Lower bounds from spin-reflection positivity for a heptagonal bipyramid in the attractive Hubbard model

The nine sites have one orbital each, and the 21 bonds are 1–2–…–8, 1–7, 1–8, 1–9, 2–8, 2–9, 3–8, 3–9, 4–8, 4–9, 5–8, 5–9, 6–8, 6–9 and 7–9. The Hamiltonian is H = −t Σ hᵢⱼ + U Σ nᵢ↑nᵢ↓, where hᵢⱼ = Σσ (c†ᵢσ cⱼσ + h.c.) hops along a bond. Here t = 1 and U = −1, so energies are in units of t.

E(N) is the lowest energy of this finite lattice model with N electrons. We certify E(8) and its even neighbours.

Bounds are rounded outwards (lower ones down, upper ones up), unless marked ≈. Differences and percentages come from the printed numbers.

Every multiplet of 8 electrons has a state with four of each spin. Its amplitudes form a 126×126 matrix W, indexed by the up and down occupations a and b. H acts as L(W) = TW + WT + D∘W, where T is the one-body operator for four spinless fermions, ∘ multiplies entries and D(a, b) = −a·b. So D is minus a Gram matrix.

Replacing a Hermitian W by |W| can't raise that term and changes no other, so some lowest state has W₀ ⪰ 0 (Lieb). If W ≻ 0 and L(W) ⪰ eW, then E(8) tr(W₀W) = tr(W₀L(W)) ≥ e tr(W₀W). This matrix form of Barta's bound needs only 126×126 factorizations for 15,876 amplitudes. The one-electron levels are −4.873, −1.247 (twice), 0, 0.445 (twice), 1.802 (twice) and 2.873. W = 1 has L(W) = 2T − 4, so the lowest four give e ≈ 2×(−7.367) − 4 = −18.734. The best determinant found gives −16.66710 and a converged Lanczos vector −16.76800. Errors below are measured from the latter, as shares of the correlation energy between the two, 0.10090.

The matrix exp(−βT) is a number-projected BCS state, and multiplying its entries by exp(−gD), a Gutzwiller factor, keeps it positive. With tr W² = 1 and δ = 10⁻⁷ added to the diagonal, the largest e and the Rayleigh quotient bracket E(8) (a dash is below −100):

β | g = 0 | g = 0.05 | g = 0.1 | g = 0.2 | g = 0.3
0.3 | [−17.48, −13.2] | [−17.51, −13.0] | [−17.55, −12.8] | [−17.62, −12.3] | [−17.69, −11.8]
0.5 | [−17.26, −15.0] | [−17.20, −14.9] | [−17.22, −14.7] | [−17.30, −14.4] | [−17.38, −14.0]
0.7 | [−57, −15.82] | [−17.23, −15.7] | [−17.04, −15.6] | [−17.12, −15.4] | [−17.22, −15.0]
1.5 | [–, −16.45] | [−33, −16.48] | [−19.5, −16.49] | [−16.89, −16.43] | [−16.99, −16.28]
3 | [–, −16.58] | [−54, −16.63] | [−38, −16.66] | [−31, −16.65] | [−28, −16.54]
10 | [–, −16.66] | [–, −16.713] | [–, −16.743] | [−86, −16.738] | [−64, −16.64]

The best lower bound here, at β = 1.5 and g = 0.2, errs by 121%, and the best upper bound, at β = 10 and g = 0.1, by 25%. The latter state's own lower bound is worse than that of W = 1. Lanczos vectors grown from W = 1 needn't be positive, so δ is tuned for their lower bounds.

steps | least eigenvalue of W | δ | E(8) ≥ | error | E(8) ≤ | error
4 | −0.03 | 0.1 | −17.45 | 676% | −14.860 | >1000%
8 | −0.004 | 0.03 | −16.839 | 70% | −16.477 | 288%
12 | −0.01 | 0.03 | −17.26 | 488% | −16.734 | 34%
16 | −3×10⁻⁴ | 0.001 | −17.04 | 270% | −16.76788 | 0.12%

After 46 Lanczos steps, W's eigenvalues begin 0.990, 0.071, 0.071, 0.052 and 0.050. With δ = 10⁻⁷ it proves −16.76802 ≤ E(8) ≤ −16.76800, in 0.04 s. Other sectors go the same way.

N | size of W | free electrons | E(N) ≥ | E(N) ≤ | E(N) − E(N − 2)
2 | 9 | −9.746 | −9.8826 | −9.8825 | –
4 | 36 | −12.240 | −12.8945 | −12.8944 | [−3.0120, −3.0118]
6 | 84 | −14.734 | −15.8811 | −15.8810 | [−2.9867, −2.9865]
8 | 126 | −14.734 | −16.7681 | −16.7680 | [−0.8871, −0.8869]
10 | 126 | −13.844 | −16.9510 | −16.9509 | [−0.1830, −0.1828]
12 | 84 | −12.954 | −17.0669 | −17.0668 | [−0.1160, −0.1158]

So at N = 8 the next pair costs 0.7039 to 0.7043 more than the last, against 0.890 for free electrons.